Local energies of the spin-(1, ½) XX chain with single-ion anisotropy

Each cell n ∈ ℤ has spins aₙ and bₙ of lengths 1 and ½ (ħ = 1), and

H = Σₙ [aˣₙbˣₙ + aʸₙbʸₙ + bˣₙaˣₙ₊₁ + bʸₙaʸₙ₊₁ + (aᶻₙ)²].

Bound the ground-state energy per cell, e, by Barta's inequality with Jastrow functions.

Bounds are rounded outwards (lower ones down, upper ones and ⟨H⟩ up). Gaps come from the printed bounds.

Turning every aₙ by π about z leaves no positive off-diagonal element. The ground state is then nonnegative, so for any ψ > 0, e is an average of the local energy Hψ/ψ per cell over configurations, and at least its minimum. For spins of length s and z component m, put ψ = φ Π √binomial(2s, s + m). A step from m to m ± 1 then contributes s ∓ m in place of a square root. A pattern lists the sites in the order a₁, b₁, a₂, … and repeats. In patterns, +, 0 and − are m = 1, 0 and −1.

For φ = 1 the local energy is 1 on +↑, −1 on +↓, 0 on +↑+↓ and −0.5 on +↑0↓, and a search of all patterns finds nothing lower than −1.

For φ = Πₙ u^((aᶻₙ)²) v^(2 (aᶻₙbᶻₙ + bᶻₙaᶻₙ₊₁)), lowering aᶻₙ and raising bᶻₙ multiplies φ by u^(−2aᶻₙ + 1) v^(−2bᶻₙ₋₁ + 2aᶻₙ + 2aᶻₙ₊₁ − 1); lowering bᶻₙ and raising aᶻₙ₊₁, by u^(2aᶻₙ₊₁ + 1) v^(−2aᶻₙ − 2aᶻₙ₊₁ + 2bᶻₙ₊₁ − 1) (with the values before the move).

pattern | local energy | at u = 9/13, v = 13/15
+↑ | 1 | 1.0000
+↓ | 1 − 2u⁻¹v⁴ | −0.6298
0↑ | −u | −0.6923
+↑+↓ | 1 − u⁻¹v² | −0.0849
+↑−↓ | 1 − u⁻¹v⁻² | −0.9231
0↑0↓ | −uv⁻² | −0.9217
+↓0↑−↑0↓ | 0.5 − u⁻¹v² − 0.5u | −0.9311

Each piece of the local energy depends on at most four consecutive spins, so a configuration is a path through overlapping words, and the lowest is a cycle. The table shows a few, including the lowest from a search of them all, the pattern +↓0↑−↑0↓, so e ≥ −0.9311.

For φ = Πₙ u^((aᶻₙ)²) v^(2 (aᶻₙbᶻₙ + bᶻₙaᶻₙ₊₁)) w^(aᶻₙaᶻₙ₊₁) t^(2 bᶻₙbᶻₙ₊₁), lowering aᶻₙ and raising bᶻₙ multiplies φ by u^(−2aᶻₙ + 1) v^(−2bᶻₙ₋₁ + 2aᶻₙ + 2aᶻₙ₊₁ − 1) w^(−aᶻₙ₋₁ − aᶻₙ₊₁) t^(2bᶻₙ₋₁ + 2bᶻₙ₊₁); lowering bᶻₙ and raising aᶻₙ₊₁, by u^(2aᶻₙ₊₁ + 1) v^(−2aᶻₙ − 2aᶻₙ₊₁ + 2bᶻₙ₊₁ − 1) w^(aᶻₙ + aᶻₙ₊₂) t^(−2bᶻₙ₋₁ − 2bᶻₙ₊₁).

pattern | local energy | at u = 3/4, v = 13/15, w = 25/23, t = 17/18
+↑ | 1 | 1.0000
+↓ | 1 − 2u⁻¹v⁴w⁻²t⁻² | −0.4276
0↑ | −ut⁻² | −0.8408
+↑+↓ | 1 − u⁻¹v²w⁻²t² | 0.2439
+↑−↓ | 1 − u⁻¹v⁻²w²t² | −0.8707
+↓0↓ | 0.5 − u⁻¹v²t⁻² − 0.5uv²w⁻²t⁻² | −0.8900
0↑0↓ | −uv⁻²t² | −0.8907
+↓0↑0↓ | 1/3 − (2/3)u⁻¹v² − (1/3)(uv⁻²wt² + uw⁻¹) | −0.8870

With words of six spins, the search finds no cycle below the pattern 0↑0↓, so e ≥ −0.8907.

A matrix-product state of bond dimension 32 gives e ≤ −0.799. Each row below optimizes one factor for every product of z components of its type and of even degree. Distances count places in the order above. The factors printed above were simplified, so a row of the same type can do better. A gap is the distance to −0.799 as a fraction of that bound's depth below the infinite-temperature energy of 2/3.

products | factors | e ≥ | gap | some lowest patterns | ⟨H⟩ in ψ | time
one site | 1 | −1 | 14% | 0↓, −↑ | −0.49999 | 0.01 s
pairs, distance ≤ 1 | 3 | −0.927 | 8.7% | +↑−↓, +↓−↑, 0↑0↓ | −0.706 | 0.01 s
pairs, distance ≤ 2 | 5 | −0.890 | 6.2% | +↑−↓, +↓0↓, +↓−↑ | −0.685 | 0.02 s
pairs, distance ≤ 3 | 7 | −0.845 | 3.1% | 0↑0↓, +↑−↓−↑, 0↑0↑0↓0↓ | −0.764 | 0.04 s
pairs, distance ≤ 4 | 9 | −0.832 | 2.3% | 0↑0↓, +↑+↓−↓, +↑−↓−↑ | −0.775 | 0.2 s
degree ≤ 4, distance ≤ 2 | 9 | −0.890 | 6.2% | +↑−↓, +↓0↓, +↓−↑ | −0.656 | 0.07 s
degree ≤ 4, distance ≤ 3 | 19 | −0.844 | 3.1% | 0↑0↓, 0↑0↑0↓0↓, +↑−↓0↑+↓−↓0↑ | −0.768 | 0.4 s

So local energies and that state give −0.832 ≤ e ≤ −0.799. The lower bound comes from the optimized factors of the row “pairs, distance ≤ 4”, by a separate certificate that is not printed. For comparison, locally translation-invariant density matrices on seven spins give e ≥ −0.821 (2 s), a gap of 0.022, which is 1.5 times narrower than the 0.033 of local energies. Altogether, with those density matrices, −0.821 ≤ e ≤ −0.799.